The order of the low levels of two electrons on charges 5/2 and 5/4 at R = 2.5 bohr

Two electrons move in the continuum around fixed point charges: X(1) and X(2) are a distance R apart, where R = 2.5. In atomic units Ĥ = h₁ + h₂ + 1/r₁₂, with h = −∇²/2 − (5/2)/r_X(1) − (5/4)/r_X(2). Energies omit the Coulomb energy among the centres, (25/8)/2.5 = 1.25. The point group is C∞v, of whose rotations about the z axis only multiples of 45° are used to sort the states. Levels are numbered 1¹Σ⁺, 2¹Σ⁺, … in each sector. How much of their order can be proved?

Bounds are rounded outwards (lower ones down, upper ones up). Gaps come from the printed numbers.

The states of h below −0.358 are counted by the eigenvalues above 1 of its Birman–Schwinger kernel. Expanding that in 1300 Sturmians, with a bound on the rest, shows that eigenvalue number 30 is at most 0.978, so there are only 29: 9×σ + 6×π + 3×δ + φ. Gaussian orbitals |i⟩ approximate those, and 4×σ + 2×π more allow for correlation. Bounds on their residuals prove h ≥ Σ eᵢ|i⟩⟨i| − 0.358(1 − P), where P projects on all 37. These are the main ones used below, with their radius about the centre of charge, their mean inverse distance from each kind of centre (which shows where they sit) and their e:

orbital | √⟨r²⟩ | ⟨1/r_X(1)⟩ | ⟨1/r_X(2)⟩ | e
1σ | 1.07 | 2.50 | 0.40 | −3.630
2σ | 1.81 | 0.51 | 1.23 | −1.811
1π | 2.08 | 0.65 | 0.40 | −1.242
3σ | 2.72 | 0.66 | 0.28 | −1.119
4σ | 2.2 | 0.62 | 0.70 | −1.043
2π | 3.1 | 0.39 | 0.44 | −0.793
5σ | 3.8 | 0.31 | 0.42 | −0.760
1δ | 3.5 | 0.34 | 0.30 | −0.675

Without repulsion a configuration has its bare energy, the sum of its e. A state with an electron outside P is only known to lie above −3.630 − 0.358 = −3.988, a ceiling on every bound from these orbitals. Bazley's projection restores part of the repulsion: by Cauchy–Schwarz, 1/r₁₂ is at least the operator that is (Q r₁₂ Q)⁻¹ on a set Q of configurations and 0 elsewhere, so that replacement lowers every level. Here Q holds all 1369 products, and the true Ĥ in the same space gives upper bounds (18 s). Each gap is relative to the level's distance below the one-electron ion at −3.628.

level | leading configuration (uncertified) | its bare energy | lower | upper | gap
1¹Σ⁺ | (1σ)² 94% | −3.630 − 3.630 = −7.260 | −5.965 | −5.844 | 5.5%
1³Σ⁺ | 1σ 2σ 97% | −3.630 − 1.811 = −5.441 | −5.003 | −4.996 | 0.51%
2¹Σ⁺ | 1σ 2σ 93% | −3.630 − 1.811 = −5.441 | −4.973 | −4.956 | 1.3%
1³Π | 1σ 1π 87% | −3.630 − 1.242 = −4.872 | −4.363 | −4.351 | 1.7%
1¹Π | 1σ 1π 80% | −3.630 − 1.242 = −4.872 | −4.338 | −4.319 | 2.7%
2³Σ⁺ | 1σ 3σ 79% | −3.630 − 1.119 = −4.749 | −4.293 | −4.279 | 2.2%
3¹Σ⁺ | 1σ 3σ 67% | −3.630 − 1.119 = −4.749 | −4.254 | −4.223 | 5.2%
3³Σ⁺ | 1σ 4σ 72% | −3.630 − 1.043 = −4.673 | −4.200 | −4.181 | 3.4%
4¹Σ⁺ | 1σ 4σ 67% | −3.630 − 1.043 = −4.673 | −4.164 | −4.133 | 6.1%
4³Σ⁺ | 1σ 5σ 85% | −3.630 − 0.760 = −4.390 | −4.121 | −4.112 | 1.9%
5¹Σ⁺ | 1σ 5σ 75% | −3.630 − 0.760 = −4.390 | −4.115 | −4.101 | 3.0%
2³Π | 1σ 2π 79% | −3.630 − 0.793 = −4.423 | −4.081 | −4.069 | 2.7%
2¹Π | 1σ 2π 71% | −3.630 − 0.793 = −4.423 | −4.072 | −4.057 | 3.5%
1³Δ | 1σ 1δ 82% | −3.630 − 0.675 = −4.305 | −4.014 | −4.003 | 2.9%
1¹Δ | 1σ 1δ 82% | −3.630 − 0.675 = −4.305 | −4.014 | −4.002 | 3.2%

The same calculation puts every other level at −3.988 or above, so exactly 5·1 + 3·2 + 4·3 + 3·6 = 41 states lie lower, counting each level's spin and spatial degeneracy. The proved order is 1¹Σ⁺ < 1³Σ⁺ < 2¹Σ⁺ < 1³Π < 1¹Π < 2³Σ⁺ < 3¹Σ⁺ < 3³Σ⁺ < 4¹Σ⁺ < {4³Σ⁺, 5¹Σ⁺} < {2³Π, 2¹Π} < {1³Δ, 1¹Δ}, with overlapping enclosures in braces. Repulsion puts 5¹Σ⁺ below 2¹Π, although 1σ 5σ starts 0.033 above 1σ 2π.

Separate Temple–Lehmann bounds with correlated Gaussians narrow 1¹Σ⁺ to [−5.856074, −5.8560571], 1³Σ⁺ to [−4.9968266, −4.9968084], 2¹Σ⁺ to [−4.958576, −4.958520] and 1³Π to [−4.353806, −4.353630].

Where one configuration makes up at least half of both a triplet and a singlet of the same symmetry, the best of these enclosures test Hund's rule. The means are those of the pure configuration in each spin:

configuration | levels | ⟨r₁₂⟩ | ⟨1/r₁₂⟩ | singlet − triplet | lower level
1σ 2σ | 1³Σ⁺, 2¹Σ⁺ | 2.43, 2.38 | 0.464, 0.517 | [0.0382324, 0.0383066] | triplet
1σ 1π | 1³Π, 1¹Π | 2.06, 1.95 | 0.582, 0.673 | [0.015630, 0.034806] | triplet
1σ 3σ | 2³Σ⁺, 3¹Σ⁺ | 2.26, 2.19 | 0.528, 0.638 | [0.025, 0.070] | triplet
1σ 4σ | 3³Σ⁺, 4¹Σ⁺ | 2.43, 2.36 | 0.519, 0.617 | [0.017, 0.067] | triplet
1σ 5σ | 4³Σ⁺, 5¹Σ⁺ | 4.06, 4.05 | 0.291, 0.304 | [−0.003, 0.020] | undecided
1σ 2π | 2³Π, 2¹Π | 3.21, 3.19 | 0.377, 0.397 | [−0.003, 0.024] | undecided
1σ 1δ | 1³Δ, 1¹Δ | 3.43, 3.43 | 0.338, 0.340 | [−0.011, 0.012] | undecided